Two-electron density-matrix bounds for BeF, (9e, 8o)

The bond length is set to 1.40 Å. H is the Coulomb Hamiltonian of 9 electrons in the 8 natural orbitals of a ²A₁ CASSCF/cc-pVDZ solution, with 2 inner orbitals (2 a₁) kept full. This finite model is defined by its integrals in double precision, and its lower bounds say nothing about the continuum.

Orbitals (C2v labels; main atomic weights; outer means beyond the valence shells):
1 (a₁): σ on F; F 2s 87%, F 2p 10%
2 (a₁): σ on F; F 2p 84%, F 2s 8%
3 (b₁), 4 (b₂): F 2pπ
5 (a₁): σ on Be; Be 2s 76%, Be 2p 21%
6 (b₁), 7 (b₂): partly outer F pπ
8 (a₁): partly outer F pσ

The determinant Φ with occupations |22221000⟩ and unpaired spins up lies at −114.1134 hartree. E is H's lowest doublet eigenvalue, in millihartree (mEh) from there, and −E will be called the correlation energy. How closely does each positivity condition bound E, and what does it forbid?

Energy bounds are rounded outwards (lower ones down, upper ones up). The gaps and percentages that follow come from the printed numbers, and are rounded down where marked ≥.

⟨H⟩ is linear in the one- and two-electron density matrices (the moments), so its minimum under conditions that every state obeys is a lower bound, here certified in interval arithmetic. The minimizing moments are called the optimum. With annihilators a, occupations n = a†a and their total N, ⟨B†B⟩ ≥ 0 for any linear combination B of monomials aa (D), a†a† (Q) or a†a (G). For aaa (T1) or a†aa (T2), the three-electron terms cancel in ⟨B†B + BB†⟩ ≥ 0. With S_z = S = 1/2, the sum rules are ⟨X(N↑ − 5)⟩ = ⟨X(N↓ − 4)⟩ = ⟨XS₊⟩ = 0 for X = 1 or a†a. They fix 10 ↑↑, 20 ↑↓ and 6 ↓↓ electron pairs, and 3, 12 and 6 hole pairs. The 876 distinct moments fill blocks of these sizes.
operators | A₁ | A₂ | B₁ | B₂
D, Q, ΔS_z = 0 | 24 | 8 | 16 | 16
D, Q, ΔS_z = ±1 | 8 | 4 | 8 | 8
G, ΔS_z = 0 | 48 | 16 | 32 | 32
G, ΔS_z = ±1 | 24 | 8 | 16 | 16
T1, ΔS_z = ±1/2 | 64 | 48 | 56 | 56
T1, ΔS_z = ±3/2 | 12 | 16 | 14 | 14
T2, ΔS_z = ±1/2 | 224 | 144 | 184 | 184
T2, ΔS_z = ±3/2 | 64 | 48 | 56 | 56

H couples Φ by V = 277 mEh to a function with occupations |22111110⟩ that lies Δ = 2695 above it, so those two alone reach about Δ/2 − √(V² + Δ²/4) = −28. Full CI (616 ²A₁ functions) gives a state Ψ with the leading weights |22221000⟩ 0.970, |22111110⟩ 0.0062, |21121101⟩ 0.0054, |21211011⟩ 0.0054, |22021200⟩ 0.0036, |22201020⟩ 0.0036 and occupations 1.999, 1.981, 1.980, 1.980, 1.000, 0.020, 0.020, 0.019. Ψ proves E ≤ −101.564 and is numerically exact, so a lower bound's gap to that is its own slack. Among cheaper upper bounds, CISD (79 functions) gives −97.7, CISDT (258 functions) gives −98.4 and CISDTQ (478 functions) gives −101.479, with excitations counted by orbital occupations.

In the ladder, Pauli caps each spin orbital at one electron. An eigenvalue is the least value of a condition's mean square over B with coefficients of norm 1, and the last column has those below −10⁻⁵ of the next two conditions, at each optimum.
conditions | E ≥ | gap | gap over −E | seconds | eigenvalues
D | −7269 | 7167.436 | 7057% | 0.7 | Q −2.5, G −9.8
D+Pauli | −4278 | 4176.436 | 4112% | 0.6 | Q −1.0, G −5.4
DQ | −612 | 510.436 | 503% | 1 | G −0.86, T1 −0.18
DG | −112.87 | 11.306 | 11% | 1.6 | Q −0.018, T1 −0.017
DQG | −104.13 | 2.566 | 2.5% | 1.7 | T1 −0.00060, T2 −0.00077
DQG+T1 | −103.431 | 1.867 | 1.8% | 3.2 | T2 −0.00039
DQG+T2 | −101.775 | 0.211 | 0.21% | 19 | –
DQG+T1+T2 | −101.775 | 0.211 | 0.21% | 22 | –

D alone lets orbital 1 [σ on F] hold 4.24 electrons, and Pauli closes 42% of the D gap.

The D+Pauli optimum violates Q, for example on orbital 5 [σ on Be]. For B = a†₅↑a†₅↓, B†B = (1−n₅↑)(1−n₅↓) = 1 − n₅↑ − n₅↓ + n₅↑n₅↓ has the rounded mean 0.000 in Ψ, but −0.932 in that optimum. In all, Q closes 88% of the D+Pauli gap. Imposing this inequality alone gives E ≥ −4050, or 6.2% of the gain from Q.

The DQ optimum violates G, for example on orbitals 1 [σ on F] and 5 [σ on Be]. For B = a†₅↑a₁↓, B†B = n₁↓(1−n₅↑) = n₁↓ − n₁↓n₅↑ has the rounded mean 0.000 in Ψ, but −0.052 in that optimum. In all, G closes 99.5% of the DQ gap. Imposing this inequality alone gives E ≥ −610, or 0.4% of the gain from G. All of G on these 2 orbitals gives E ≥ −608, or 0.8% of that gain.

The DG optimum violates Q, for example on orbitals 3 [F 2pπ] and 6 [partly outer F pπ]. Take B₁ = a†₆↑a†₆↓ and B₂ = a†₃↑a†₃↓.
rounded mean of | Ψ | DG
B₁†B₁ = (1−n₆↑)(1−n₆↓) = 1 − n₆↑ − n₆↓ + n₆↑n₆↓ | 0.9837 | 0.9836
B₂†B₂ = (1−n₃↑)(1−n₃↓) = 1 − n₃↑ − n₃↓ + n₃↑n₃↓ | 0.0040 | 0.0025
B₁†B₂ = a₆↓a₆↑a†₃↑a†₃↓ = a†₃↑a†₃↓a₆↓a₆↑ | −0.0611 | −0.0696
In the last column the cross term's size exceeds the Cauchy–Schwarz limit √(0.9836×0.0025) = 0.0496. For B = B₁ + 10B₂, ⟨B†B⟩ = 0.9836 + 100×0.0025 − 20×0.0696 = −0.1584, against 0.1617 in Ψ. In all, Q closes 77% of the DG gap. Imposing this 2×2 block alone gives E ≥ −112.73, or 1.6% of the gain from Q. All of Q on these 2 orbitals gives E ≥ −112.73, or 1.6% of that gain.

The DQG optimum violates T1, for example on orbitals 3 [F 2pπ] and 6 [partly outer F pπ]. For B = a₆↓a₃↓a₃↑ (braces are anticommutators), {B†, B} = n₃↑n₃↓n₆↓ + (1−n₃↑)(1−n₃↓)(1−n₆↓) = 1 − n₃↑ − n₃↓ − n₆↓ + n₃↑n₃↓ + n₃↑n₆↓ + n₃↓n₆↓ has the mean 0.00035 in Ψ, but −0.00017 in that optimum. In all, T1 closes 27% of the DQG gap. Imposing this inequality alone gains next to nothing. All of T1 on these 2 orbitals gains next to nothing.

The DQG optimum violates T2, for example on orbitals 1, 2 [σ on F] and 8 [partly outer F pσ]. Take B₁ = a†₁↑a₈↓a₂↑ and B₂ = a†₁↑a₈↑a₁↓.
rounded mean of | Ψ | DQG
{B₁†, B₁} = (1−n₁↑)n₂↑n₈↓ + n₁↑(1−n₂↑)(1−n₈↓) = n₁↑ − n₁↑n₂↑ − n₁↑n₈↓ + n₂↑n₈↓ | 0.00562 | 0.00574
{B₂†, B₂} = (1−n₁↑)n₁↓n₈↑ + n₁↑(1−n₁↓)(1−n₈↑) | 0.00008 | −0.00003
{B₁†, B₂} = [(1−n₁↑) + n₁↑]a†₂↑a†₈↓a₈↑a₁↓ = a†₂↑a†₈↓a₈↑a₁↓ | −0.00035 | −0.00067
The last column's −0.00003 for B₂ is already impossible, and the cross term makes it worse. For B = B₁ + 6B₂, ⟨B†B + BB†⟩ = 0.00574 − 36×0.00003 − 12×0.00067 = −0.00338, against 0.00430 in Ψ. In all, T2 closes 92% of the DQG gap. Imposing this 2×2 block alone gains next to nothing. All of T2 on these 3 orbitals gives E ≥ −103.99, or 5.9% of the gain from T2.

The DQG+T1 optimum violates T2, for example on orbitals 1 [σ on F] and 6 [partly outer F pπ]. For B = a†₁↓a₆↑a₁↑, {B†, B} = n₁↑(1−n₁↓)n₆↑ + (1−n₁↑)n₁↓(1−n₆↑) = n₁↓ − n₁↑n₁↓ + n₁↑n₆↑ − n₁↓n₆↑ has the mean 0.00004 in Ψ, but −0.00005 in that optimum. In all, T2 closes 89% of the DQG+T1 gap. Imposing this inequality alone gives E ≥ −103.429, or 0.1% of the gain from T2. All of T2 on these 2 orbitals gives E ≥ −103.411, or 1.2% of that gain.

The optima's moments, here and above, are uncertified. In this selection, n with no arrow counts both spins, and S is an orbital's spin.
rounded mean of | Ψ | DQG+T1+T2 | DQG+T1 | DQG | DQ
n₁ | 1.999 | 1.999 | 1.999 | 1.999 | 1.966
n₂ | 1.981 | 1.981 | 1.980 | 1.980 | 1.854
n₃, n₄ | 1.980 | 1.980 | 1.979 | 1.978 | 1.849
n₅ | 1.000 | 1.000 | 1.000 | 1.001 | 1.058
n₆, n₇ | 0.020 | 0.021 | 0.021 | 0.022 | 0.144
n₈ | 0.019 | 0.019 | 0.020 | 0.020 | 0.135
a†₆↑a†₆↓a₃↓a₃↑ | −0.061 | −0.061 | −0.062 | −0.061 | −0.261
a†₈↑a†₈↓a₂↓a₂↑ | −0.058 | −0.058 | −0.058 | −0.057 | −0.220
a†₈↑a†₈↓a₃↓a₃↑ | −0.010 | −0.010 | −0.010 | −0.010 | 0.000
S₃·S₆ | −0.008 | −0.008 | −0.009 | −0.009 | 0.001
S₂·S₈ | −0.007 | −0.007 | −0.008 | −0.008 | 0.001

So −101.775 ≤ E ≤ −101.564. CISD provably holds at least 97.7/104.13 ≥ 93.8% of the correlation energy by DQG, and 97.7/101.775 ≥ 95.9% by DQG+T1+T2.